Relaxation rate of a kinetically constrained three-state chain

In equilibrium the sites of an infinite chain independently hold 0, 1 or 2, with probabilities 1/3, 1/3 and 1/3. Site i is redrawn at rate 1 in the surroundings 0·1, 0·2, 1·1, 2·0, 2·1 and at rate 2 in the surroundings 1·2 (the dot is site i), and is frozen otherwise. Bound the generator's gap Δ.

All bounds are rounded outwards (lower ones down, upper ones up). The percentage width comes from the printed bounds.

Minus the generator is H = Σhᵢ, where hᵢ = g(1 − average over site i), and the rate g depends on the context, which is written with a dot for that site. A site with 1 on its right is always mobile, so that string can spread to free any site, and only constants are invariant.

On 2 free sites (in parentheses) between fixed ones, the slowest blocks of H are
0(01,02,11,12,20,21,22)0 (and 1 more with this spectrum): [[2,0,−1,0,0,−1,0], [0,2,0,−1,0,0,−1], [−1,0,2,0,0,−1,0], [0,−1,0,2,0,0,−1], [0,0,0,0,2,−1,−1], [−1,0,−1,0,−1,4,−1], [0,−1,0,−1,−1,−1,4]]/3, characteristic polynomial x(x − 1)²(3x² − 6x + 1)(9x² − 18x + 7), eigenvalues 0, (3 − √6)/3, (3 − √2)/3, 1 (×2), (3 + √2)/3, …
1(01,02,11,12,20,21,22)0: [[2,0,−1,0,0,−1,0], [0,4,0,−2,0,0,−2], [−1,0,2,0,0,−1,0], [0,−2,0,4,0,0,−2], [0,0,0,0,2,−1,−1], [−1,0,−1,0,−1,4,−1], [0,−2,0,−2,−1,−1,6]]/3, characteristic polynomial x(x − 1)(x − 2)(27x⁴ − 135x³ + 207x² − 105x + 14), eigenvalues 0, 0.207, 0.607, 1, 1.60, …

Upper bounds. A test function Σₓe^(ikx)uₓ gives Δ ≤ f/S, its Dirichlet form over its variance, per site. Below, [w] is 1 where the string w occurs and 0 elsewhere. For u = [000] at k = 0, f sums probability × rate × |change|² over one direction of each move that contributes: 00(1→0)1 1/81 × 1/3 × 1; 00(1→0)2 1/81 × 1/3 × 1; 00(2→0)1 1/81 × 1/3 × 1; 00(2→0)2 1/81 × 1/3 × 1; 2(1→0)00 1/81 × 1/3 × 1; 2(2→0)00 1/81 × 1/3 × 1. S is the Fourier sum of the covariances at all distances. The best few distinct bounds from each length of string, with k the best multiple of π/2 or π/3 for each u:
u | mean | covariance at distance 0, 1, … | k | S | f | Δ ≤
[0] | 1/3 | 2/9 | 0 | 2/9 | 14/81 | 7/9
[00] | 1/9 | 8/81, 2/81 | 0 | 4/27 | 2/27 | 1/2
[20] | 1/9 | 8/81, −1/81 | 0 | 2/27 | 4/81 | 2/3
[000] | 1/27 | 26/729, 8/729, 2/729 | 0 | 46/729 | 2/81 | 9/23
[202] | 1/27 | 26/729, −1/729, 2/729 | π | 32/729 | 2/81 | 9/16
Optimizing u on 1, 2, 3, 4, 5 sites (2, 6, 18, 54, 162 parameters, 0.08 s) gives Δ ≤ 7/9, 0.375, 0.252, 0.212, 0.191 at k = 0.

Lower bounds. Let εₘ be the least nonzero level of m consecutive terms with the worst fixed boundary. Terms more than 1 apart commute, so their products are ≥ 0, and ‖h‖ ≤ 2. Squaring the block and adding its translates, as Knabe did, then gives Δ ≥ (mεₘ − 2)/(m − 1), which no length below makes positive. More flexibly, a semidefinite program makes Σᵢⱼhᵢhⱼ/(m − |i − j|) − γΣhᵢ/m + Y⊗1 − 1⊗Y ≥ 0 on the block, where Y acts on the excited states of m − 1 terms, within each class of strings that they connect. Over all translates Y cancels and only distant products are missing, so H² ≥ γH and Δ ≥ γ.
m | largest matrix | εₘ ≥ | that boundary | unknowns in Y | γ | seconds
2 | 9 | 0.1835 | 0…0 | 18 | fails (≈ −0.35) | 0.02
3 | 27 | 0.0297 | 2…0 | 255 | fails (≈ −0.085) | 0.07
4 | 81 | 0.0291 | 2…0 | 2934 | 0.00869 | 6
5 | 243 | 0.0263 | 2…0 | – | not run | 0.2

What mattered at m = 4. Each version of that inequality is limited by a worst block state (uncertified), whose products at distance 0, 1, … add up to about the best γ, in units of its energy. With Y = 0 it has 10, 38, 40, 12% of its energy on successive terms, whereas Y forces equal shares.
version | % of its energy in the leading contexts | products by distance | γ
Y = 0 | 2·0: 69, 2·1: 23, 1·1: 3, 0·1: 3, the rest: 2 | 1.009, −1.312, 0.012, 0.001 | none
no products beyond distance 1 | 2·0: 66, 1·2: 10, 0·2: 10, 2·1: 6, the rest: 8 | 1.105, −1.226 | none
full | 2·0: 75, 1·2: 9, 0·2: 8, 0·1: 3, the rest: 5 | 1.0884, −1.1649, 0.0688, 0.0164 | 0.00869

So 0.00869 ≤ Δ ≤ 0.191, a width of 95% of the upper bound.